Concavity in a coupling for the transverse-field Ising model on a bow tie

The bonds ⟨ij⟩ are 1–2, 1–3, 2–3, 3–4, 3–5, 4–5. With Pauli matrices, H = Σ J ZᵢZⱼ − Σ h Xᵢ. Bound the lowest eigenvalue E(h) over the whole range given, and at its midpoint the ground-state mean O of dH/dh, which is −Σ Xᵢ.
  (a) J = −2 on 1–2, 4–5 and 1 elsewhere; 2 ≤ h ≤ 4
  (b) J = −1; 1 ≤ h ≤ 3
  (c) J = −1; 2 ≤ h ≤ 6

Bounds are rounded outwards (lower ones down, upper ones up). Percentages come from the rounded numbers as printed.

(a) No off-diagonal element is positive, so by Perron–Frobenius some ground state is nonnegative and has every symmetry. Up to the site permutations (1 4 2 5) and (1 2), and flipping all spins, the amplitudes (with their weights) are ψ₁ on ↑↑↑↑↑ (2), ψ₂ on ↓↑↑↑↑ (8), ψ₃ on ↑↑↓↑↑ (2), ψ₄ on ↓↓↑↑↑ (4), ψ₅ on ↓↑↓↑↑ (8), ψ₆ on ↓↑↑↓↑ (8). The weight w counts the configurations that share an amplitude. H is symmetric for the squared norm Σ wψ², and ⟨H⟩ = Σ wψ(Hψ)/Σ wψ². On the amplitudes, H acts as
  (Hψ)₁ = −4hψ₂ − hψ₃
  (Hψ)₂ = −hψ₁ + 2ψ₂ − hψ₄ − hψ₅ − 2hψ₆
  (Hψ)₃ = −hψ₁ − 8ψ₃ − 4hψ₅
  (Hψ)₄ = −2hψ₂ + (−4 − h)ψ₄ − 2hψ₅
  (Hψ)₅ = −hψ₂ − hψ₃ − hψ₄ − 2ψ₅ − 2hψ₆
  (Hψ)₆ = −2hψ₂ − 2hψ₅ + (4 − h)ψ₆

For any positive ψ, the lowest level is a weighted average of the entry-by-entry ratios Hψ/ψ, as the overlap of ψ with that nonnegative ground state shows. So the least ratio is a lower bound (Barta). Barta's bound at the two ends:
  at h = 2, ψ = (16, 11, 49, 21, 20, 9) gives Hψ = (−186, −128, −584, −250, −238, −106) and E ≥ −584/49 ≥ −11.92
  at h = 4, ψ = (28, 24, 47, 34, 31, 21) gives Hψ = (−572, −492, −984, −712, −650, −440) and E ≥ −650/31 ≥ −20.97
A minimum of linear functions is concave, so in between E lies above the chord through these bounds: E ≥ −2.87 − 4.525h.

The trial state (6, 5, 13, 8, 7, 4) gives
  E ≤ [400 − 2704 − 1024 − 784 + 512 + (−396 − 1160 − 884 − 1024 − 1904 − 896)h]/(72 + 200 + 338 + 256 + 392 + 128) = (−3600 − 6264h)/1386,
so −16.445 ≤ E(3) ≤ −16.15. The midpoint's ground state is a trial state at both ends, so E(midpoint ± s) ≤ E(midpoint) ± sO. Thus (−20.97 + 16.15) ≤ O ≤ (−16.15 + 11.92), or −4.820 ≤ O ≤ −4.230. Numerically (uncertified) E(3) ≈ −16.168 and O ≈ −4.556, so the range is 13% of |O|.

(b) Now
  (Hψ)₁ = −6ψ₁ − 4hψ₂ − hψ₃
  (Hψ)₂ = −hψ₁ − 2ψ₂ − hψ₄ − hψ₅ − 2hψ₆
  (Hψ)₃ = −hψ₁ + 2ψ₃ − 4hψ₅
  (Hψ)₄ = −2hψ₂ + (−2 − h)ψ₄ − 2hψ₅
  (Hψ)₅ = −hψ₂ − hψ₃ − hψ₄ + 2ψ₅ − 2hψ₆
  (Hψ)₆ = −2hψ₂ − 2hψ₅ + (2 − h)ψ₆

Barta's bound at the two ends:
  at h = 1, ψ = (54, 15, 8, 10, 5, 5) gives Hψ = (−392, −109, −58, −70, −33, −35) and E ≥ −109/15 ≥ −7.27
  at h = 3, ψ = (34, 23, 17, 22, 16, 16) gives Hψ = (−531, −358, −260, −344, −250, −250) and E ≥ −172/11 ≥ −15.64
The chord gives E ≥ −3.085 − 4.185h.

The trial state (13, 7, 4, 6, 4, 4) gives
  E ≤ [−2028 − 784 + 64 − 288 + 256 + 256 + (−832 − 1736 − 232 − 672 − 800 − 832)h]/(338 + 392 + 32 + 144 + 128 + 128) = (−2524 − 5104h)/1162,
so −11.455 ≤ E(2) ≤ −10.95. The ends then give (−15.64 + 10.95) ≤ O ≤ (−10.95 + 7.27), or −4.690 ≤ O ≤ −3.680. Numerically E(2) ≈ −10.965 and O ≈ −4.403, so the range is 23% of |O|.

(c) Now
  (Hψ)₁ = −6ψ₁ − 4hψ₂ − hψ₃
  (Hψ)₂ = −hψ₁ − 2ψ₂ − hψ₄ − hψ₅ − 2hψ₆
  (Hψ)₃ = −hψ₁ + 2ψ₃ − 4hψ₅
  (Hψ)₄ = −2hψ₂ + (−2 − h)ψ₄ − 2hψ₅
  (Hψ)₅ = −hψ₂ − hψ₃ − hψ₄ + 2ψ₅ − 2hψ₆
  (Hψ)₆ = −2hψ₂ − 2hψ₅ + (2 − h)ψ₆

Barta's bound at the two ends:
  at h = 2, ψ = (26, 14, 9, 13, 8, 8) gives Hψ = (−286, −154, −98, −140, −88, −88) and E ≥ −11
  at h = 6, ψ = (54, 45, 39, 45, 38, 38) gives Hψ = (−1638, −1368, −1158, −1356, −1154, −1148) and E ≥ −152/5 = −30.4
The chord gives E ≥ −1.3 − 4.85h.

The trial state (12, 9, 7, 9, 7, 7) gives
  E ≤ [−1728 − 1296 + 196 − 648 + 784 + 784 + (−1032 − 3024 − 560 − 1476 − 2184 − 2184)h]/(288 + 648 + 98 + 324 + 392 + 392) = (−1908 − 10460h)/2142,
so −20.700 ≤ E(4) ≤ −20.42. The ends then give (−30.4 + 20.42)/2 ≤ O ≤ (−20.42 + 11)/2, or −4.990 ≤ O ≤ −4.710. Numerically E(4) ≈ −20.425 and O ≈ −4.880, so the range is 5.7% of |O|.